He⁺ in a hard sphere with a square-planar field and a magnetic field

In atomic units and without spin, H = ½(p + A)² − 2/r + 0.2(x⁴ − 6x²y² + y⁴), with A = ½(−y, x, 0), in the continuum ball r < 2, with ψ = 0 at its wall. Enclose E, the lowest level with L_z ≡ 0 mod 4 and even parity in z. Levels are counted within that sector.

Bounds are rounded outwards (lower ones and floors down, upper ones up). Gaps come from the printed numbers.

Split off U = 0.2(x⁴ − 6x²y² + y⁴) + 0.125(x² + y²), which is at least −3.2 in the ball. The rest, including ½L_z, separates, and local energies bound its first levels:
level | orbital (m) | at least | with U = −3.2
1 | 1s | −1.934 | −5.134
2 | 2s | 1.680 | −1.520
3 | 3d (0) | 2.485 | −0.715
4 | 5g (−4) | 4.919 | 1.719

Try f = (2 − r)Y(0, 0), where Y(ℓ, m) are normalized spherical harmonics with Condon–Shortley signs.
  (x⁴ − 6x²y² + y⁴)Y(0, 0) = r⁴[(4√70/105)Y(4, 4) + (4√70/105)Y(4, −4)], and ⟨r⁴⟩ = 40/21.
  (x² + y²)Y(0, 0) = r²[(2/3)Y(0, 0) − (2√5/15)Y(2, 0)], and ⟨r²⟩ = 8/7.
With ⟨½p²⟩ = 5/4 and ⟨1/r⟩ = 5/4, E ≤ 1.25 − 2.5 + 2/21 ≤ −1.154, and the variance is 3.047. Temple's bound E ≥ ⟨H⟩ − variance/(ρ − ⟨H⟩) needs a floor ρ under level 2 but above ⟨H⟩, and −1.520 is too low.

To raise it, replace U by sU − 3.2(1 − s), so that every level rises with s. A floor ρ for one level then stays valid at larger s. There, each negative root of (H − ρ)v = μ(H − ρ)²v in a basis gives a floor ρ + 1/μ for one of the levels below (Lehmann). With 144 polynomials, and each s chosen beforehand from their Ritz values:
s | floor used | new floors, from level 1 | seconds, given the matrices
0.7 | 1.719 for level 4 | −2.862, 0.789, 1.582 | 0.008
0.9 | 1.582 for level 3 | −2.213, 1.444 | 0.007
With ρ = 1.444 as the floor for level 2, the single function f gives E ≥ −1.1548 − 3.047/2.599 ≥ −2.4. Two orthogonal functions, each normalized, do better:
function | row of H | row of H² | coefficient
(2 − r)Y(0, 0) | −1.155, 1.386 | 4.380, 0.442 | 5
(2 − r)(r − 1)Y(0, 0) | 1.386, 1.861 | 0.442, 16.007 | −1
That mixture has ⟨H⟩ ≈ −40.874/26 ≈ −1.572, ⟨H²⟩ ≈ 121.087/26 ≈ 4.657 and variance 2.19, so −2.30 ≤ E ≤ −1.57.

Lehmann's lower bound is Temple's for the best mixture. Here it and Ritz's upper bound use polynomials in r, x, y and z that vanish at the wall, and Δ ≈ 3.66 is the distance to level 2.
degree | functions | Lehmann from −1.520 | Lehmann from 1.444 | Ritz | gap/Δ | seconds, given the matrices
1 | 1 | no bound | −2.4 | −1.1 | 0.36 | 0.003
2 | 2 | −17 | −2.27 | −1.69 | 0.16 | 0.003
3 | 4 | −4.3 | −2.10 | −1.86 | 0.066 | 0.004
4 | 6 | −2.16 | −1.910 | −1.885 | 0.0068 | 0.004
5 | 11 | −1.919 | −1.8907 | −1.8877 | 8.2e-4 | 0.004
7 | 24 | −1.88834 | −1.888195 | −1.888177 | 4.9e-6 | 0.004
9 | 45 | −1.888257 | −1.8881875 | −1.8881793 | 2.2e-6 | 0.005
11 | 76 | −1.88818021 | −1.888180027 | −1.888180004 | 6.3e-9 | 0.007

The best function has ⟨x⁴ − 6x²y² + y⁴⟩ ≈ −0.0167 (f has 0) and ⟨x² + y²⟩ ≈ 0.368 (f has 0.762), and its largest weights are 0.99976 on Y(0, 0), 1.4e-4 on Y(4, −4), 5.9e-5 on Y(4, 4), 3.1e-5 on Y(2, 0) and 1.1e-7 on Y(8, −8) (uncertified).

Scaling the applied fields:
factor | steps in s | level 2's floor before | after | lower | upper
0.1 | 0 | 1.360 | 1.360 | −1.93261 | −1.93260
0.3 | 1 | 0.720 | 1.447 | −1.92897 | −1.92896
0.7 | 1 | −0.560 | 1.726 | −1.91091 | −1.91090
1 | 2 | −1.520 | 1.444 | −1.88819 | −1.88818
1.3 | 3 | −2.480 | 1.829 | −1.85795 | −1.85794